A strict-correlation bound on the ground state of seven electrons hopping on 8 sites of a square lattice

A finite lattice model has seven spin-½ electrons, at most two per site. The sites are A (0,0), B (1,0), C (2,0), D (0,1), E (1,1), F (2,1), G (3,1), H (4,1):

  A B C
  D E F G H

The Coulomb pair energy 36/r is rounded to w = 36, 25, 18, 16, 12, 11, 9, 9 at squared distances r² = 1, 2, 4, 5, 9, 10, 16, 17. A pair on one site has w = 70. A trap 4r² around F gives the rounded site energies v = A 20, B 8, C 4, D 16, E 4, F 0, G 4, H 16. With n_i counting the particles on site i, the Hamiltonian is Ĥ = T + Σ v_i n_i + W, where W is the total repulsion and T hops with amplitude −t = −15 along the bonds AB, AD, BC, BE, CF, DE, EF, FG, GH. E₀ is its lowest eigenvalue.

Bounds are rounded outwards (lower ones down, upper ones up). Gaps come from the printed numbers.

The pair energies are
   A  B  C  D  E  F  G  H
A 70 36 18 36 25 16 11  9
B    70 36 25 36 25 16 11
C       70 16 25 36 25 16
D          70 36 18 12  9
E             70 36 18 12
F                70 36 18
G                   70 36
H                      70

Upper bounds. Without hopping, the best configuration (list of occupied sites) is ACDEFGH, with repulsion 464 and site energy 64, so E₀ ≤ 528. A trial vector from diagonalizing 3920 states of least |S_z| gives E₀ ≤ 428.18, with ⟨n⟩ = A 0.92, B 0.61, C 0.95, D 1.00, E 0.63, F 0.81, G 0.79, H 1.29. Gaps are relative to the 99.82 that hopping gains.

Lower bounds. For any potential u, Ĥ = (T + Σ (v_i + u_i) n_i) + (W − Σ u_i n_i). The first part describes free fermions, and is at least the sum of its lowest filled levels, which are rounded down here. The second is classical, and is at least its minimum over the 1016 configurations.
1. Take u = 0. The filled levels sum to −2·31.65 − 2·13.35 − 2·2.43 + 3.62 = −91.24. The classical minimum is 456, at ACDEGHH. So E₀ ≥ 364.76 (gap 64%).
2. Take u = −v, which leaves bare hopping. The filled levels sum to −2·37.31 − 2·21.69 − 2·11.56 − 5.42 = −146.54. The classical minimum is 464 + 64 = 528, at ACDEFGH. So E₀ ≥ 381.46 (gap 47%).
3. Take the mean field of the trial occupations, Σ_{j≠i} w_ij ⟨n_j⟩ + 35⟨n_i⟩, rounded and shifted: u = (21, 48, 38, 22, 51, 50, 35, 0). The filled levels sum to 2·6.40 + 2·12.01 + 2·26.16 + 38.63 = 127.77. The classical minimum is 461 − 214 = 247, at ABCDFGH (tied with ACDEFGH). So E₀ ≥ 374.77 (gap 54%).
4. Maximize over u, which is Kohn–Sham theory with the strictly correlated functional, and round: u = (0, 25, 19, 5, 28, 25, 16, 4). The filled levels sum to −2·11.08 − 2·0.11 + 2·10.29 + 20.37 = 18.57. The classical minimum is 464 − 97 = 367, at ABCDEGH (tied with ABCDFGH and ACDEFGH). So E₀ ≥ 385.57 (gap 43%).

Before u is rounded, mixtures of the free ground states and of the classical minima share one density, A 1.00, B 0.58, C 1.00, D 1.00, E 0.55, F 0.87, G 1.00, H 1.00 (uncertified). The determinant of the filled levels is itself a trial state, with energy at most 445.6. The gap of 42.61 has two sources: the trial vector lies 11.70 above step 4's sum of levels and 30.91 above its classical minimum. Eight of the vector's likeliest configurations are
configuration | repulsion W | Σu | W − Σu above its minimum | probability
ACDEFGH | 464 | 97 | 0 | 0.070
ABCDFGH | 461 | 94 | 0 | 0.065
ABCDEGH | 464 | 97 | 0 | 0.037
ACDEFHH | 460 | 85 | 8 | 0.036
ABCDFHH | 458 | 82 | 9 | 0.032
ACCDEGH | 474 | 91 | 16 | 0.028
ABDEFGH | 477 | 103 | 7 | 0.025
BCDDFGH | 485 | 99 | 19 | 0.023

Changing the hopping, with u optimized anew and each gap relative to that hopping's gain:
t | E₀ ≥, with u = 0 | E₀ ≥, best u | E₀ ≤ | gap
1 | 474.3 | 518.95 | 526.60 | 546%
2 | 470.2 | 509.49 | 523.51 | 312%
8 | 427.4 | 452.54 | 487.16 | 85%
15 | 364.7 | 385.57 | 428.18 | 43%
20 | 317.7 | 337.63 | 382.99 | 31%
80 | −264.3 | −243.14 | −190.18 | 7.4%